How small can the thallium atom be?

The thallium atom has 81 electrons and a fixed nucleus, with H = Σᵢ(−½∇ᵢ² − 81/rᵢ) + W (continuum, nonrelativistic, atomic units), where W sums 1/rᵢⱼ over 3240 pairs. What do bounds on energies prove about ⟨Σrᵢ⟩, ⟨Σrᵢ²⟩ and ⟨Σ1/rᵢ²⟩ in an exact ground state, of energy E?

Bounds are rounded outwards (lower ones down, upper ones up), as are the two percentages that pin ⟨Σ1/rᵢ²⟩. The gap and percentages come from the printed numbers.

The Hartree–Fock determinant [Xe] 4f¹⁴ 5d¹⁰ 6s² 6p ²P° gives E ≤ −18961. So for an observable A and any number t, a lower bound L on H + tA gives, in the ground state, t⟨A⟩ ≥ L − E ≥ L + 18961. Smearing the 81 electrons to Gaussians of width s lowers their repulsion, and their difference from a screening charge (charges q shaped like exp(−r²/a²)) has a positive Coulomb energy. Dropping that square gives Onsager's inequality W ≥ Σᵢu(rᵢ) − D, with u(r) = maxₛ[Σq erf(r/√(a² + s²))/r − 1/(√(2π)s)] and D = ΣΣqq′/√(π(a² + a′²)). That leaves independent electrons, whose lowest levels we add up. At t = 0, (q, a) = (3.9, 0.027), (15.5, 0.1), (35.7, 0.32), (24.6, 0.99) gives D ≤ 7520.26 (the unrounded sum of self-energies near 225, 958, 1589, 244 and cross terms near 659, 489, 109, 1862, 432, 952). At a few radii, with one term for each Gaussian and the smeared electron's self-energy last, adding the terms as rounded:

r | best s | u(r) | screened charge 81 − ru
0.01 | 0.014 | 140 + 173 + 126 + 28 − 28 = 439 | 76.6
0.03 | 0.018 | 105 + 167 + 125 + 28 − 22 = 403 | 68.9
0.1 | 0.038 | 38.9 + 126.1 + 121.1 + 27.9 − 10.5 = 303.5 | 50.7
0.3 | 0.089 | 13.0 + 51.6 + 95.0 + 27.1 − 4.5 = 182.2 | 26.3
1 | 0.31 | 3.90 + 15.50 + 35.65 + 20.35 − 1.29 = 74.11 | 6.9
3 | 1.2 | 1.30 + 5.16 + 11.89 + 8.15 − 0.33 = 26.17 | 2.5
10 | 4.3 | 0.390 + 1.548 + 3.566 + 2.457 − 0.093 = 7.868 | 2.3

Lower bounds on the filled levels of −½∇² − 81/r + u are 1s² −2857.31, 2s² −484.58, 2p⁶ −468.08, 3s² −116.60, 3p⁶ −108.39, 3d¹⁰ −92.67, 4s² −26.33, 4p⁶ −22.67, 4d¹⁰ −15.80, 4f¹⁴ −6.45, 5s² −4.63, 5p⁶ −3.36, 5d¹⁰ −1.29, 6s² −0.75, 6p −0.53, so E ≥ −11783.83 − 7520.26 ≥ −19305. That gap, 344 or 1.8% of the upper bound's size, gets divided by t, so t can't be small, while a large t distorts the atom.

The virial theorem puts the kinetic energy at T ≤ 19305. Hardy's inequality gives ⟨Σ1/rᵢ²⟩ ≤ 8T ≤ 154440. Filling oscillator shells, 2 × 1.5 + 6 × 2.5 + 12 × 3.5 + 20 × 4.5 + 30 × 5.5 + 11 × 6.5 = 386.5, gives ⟨Σrᵢ²⟩ ≥ 386.5²/2T ≥ 3.8. Filling hydrogenic ones gives ⟨Σ1/rᵢ⟩ ≤ 2√((2/2 + 8/8 + 18/18 + 32/32 + 21/50)T) ≤ 585, so ⟨Σrᵢ⟩ ≥ 81²/585 ≥ 11.2. Adding tA to the one-electron potential, and refitting the screening, gives, around the best t:

A | t | L | ⟨A⟩
Σ1/rᵢ² | −0.02 | −20064 | ≤ 55150
Σ1/rᵢ² | −0.05 | −21549 | ≤ 51760
Σ1/rᵢ² | −0.1 | −26420 | ≤ 74590
Σ1/rᵢ² | 0.03 | −18378 | ≥ 19433
Σ1/rᵢ² | 0.07 | −17402 | ≥ 22271
Σ1/rᵢ² | 0.15 | −15966 | ≥ 19966
Σrᵢ | 50 | −17603 | ≥ 27.1
Σrᵢ | 100 | −16172 | ≥ 27.8
Σrᵢ | 200 | −13627 | ≥ 26.6
Σrᵢ² | 30 | −18618 | ≥ 11.4
Σrᵢ² | 70 | −17990 | ≥ 13.8
Σrᵢ² | 150 | −17004 | ≥ 13.0

With the term 70r², (q, a) = (2.5, 0.021), (9.8, 0.07), (22.2, 0.19), (46.4, 0.45) gives D ≤ 9324.61 and, per electron, the lower bounds 1s² −2817.02, 2s² −448.18, 2p⁶ −431.22, 3s² −83.42, 3p⁶ −75.08, 3d¹⁰ −58.98, 4s² 7.39, 4p⁶ 11.12, 4d¹⁰ 18.08, 4f¹⁴ 27.18, 5s² 44.14, 5p⁶ 46.06, 5d¹⁰ 49.40, 5f³ 52.91, so H + tA ≥ −8664.65 − 9324.61 ≥ −17990. Hence ⟨Σrᵢ²⟩ ≥ (−17990 + 18961)/70 ≥ 13.8. Compared with t = 0, this filling has 3 more in 5f, with 2 fewer in 6s and 1 fewer in 6p.

With the term 100r, (q, a) = (2.6, 0.022), (10.3, 0.072), (25.8, 0.2), (42.1, 0.45) gives D ≤ 9634.39 and, per electron, the lower bounds 1s² −2807.17, 2s² −432.59, 2p⁶ −416.50, 3s² −61.20, 3p⁶ −53.37, 3d¹⁰ −38.42, 4s² 36.99, 4p⁶ 40.58, 4d¹⁰ 47.18, 4f¹⁴ 55.60, 5s² 76.95, 5p⁶ 78.75, 5d¹⁰ 81.86, 5f³ 85.13, so H + tA ≥ −6537.29 − 9634.39 ≥ −16172. Hence ⟨Σrᵢ⟩ ≥ (−16172 + 18961)/100 ≥ 27.8.

The term −0.05/r² lowers the effective l of s states to √(¼ − 0.1) − ½ = −0.11. Then (q, a) = (3.7, 0.023), (15.3, 0.094), (35.5, 0.31), (25.3, 0.96) gives D ≤ 7715.04 and, per electron, the lower bounds 1s² −3718.32, 2s² −568.29, 2p⁶ −485.82, 3s² −134.08, 3p⁶ −111.27, 3d¹⁰ −92.90, 4s² −30.39, 4p⁶ −23.00, 4d¹⁰ −15.49, 4f¹⁴ −5.93, 5s² −5.36, 5p⁶ −3.27, 5d¹⁰ −1.12, 6s² −0.78, 6p −0.50, so H + tA ≥ −13833.22 − 7715.04 ≥ −21549. Hence ⟨Σ1/rᵢ²⟩ ≤ (−21549 + 18961)/(−0.05) ≤ 51760.

For comparison, per electron in the determinant's (not canonical) orbitals:

subshell | ⟨1/r²⟩ | ⟨r⟩ | ⟨r²⟩
1s | 12974 | 0.0187 | 0.000466
2s | 1455 | 0.0786 | 0.00723
2p | 486 | 0.0664 | 0.00533
3s | 333 | 0.198 | 0.0445
3p | 111 | 0.188 | 0.0409
3d | 64.8 | 0.164 | 0.0314
4s | 84.8 | 0.433 | 0.211
4p | 28.0 | 0.436 | 0.215
4d | 15.3 | 0.442 | 0.224
4f | 8.65 | 0.455 | 0.247
5s | 17.1 | 0.979 | 1.07
5p | 5.26 | 1.06 | 1.27
5d | 2.10 | 1.34 | 2.09
6s | 1.43 | 2.97 | 10.1
6p | 0.313 | 3.93 | 17.9
sum over all 81 | 34456 | 49.6 | 76.9

So ⟨Σ1/rᵢ²⟩, of which 1s supplies 75%, is pinned between 64% and 151% of the determinant's value. The bound on ⟨Σrᵢ⟩ reaches 56% (from T alone, 23%), and that on ⟨Σrᵢ²⟩, of which 5d supplies 27%, reaches 18% (from T alone, 4.9%). Neither gets an upper bound, since for t < 0 the energy is unbounded below.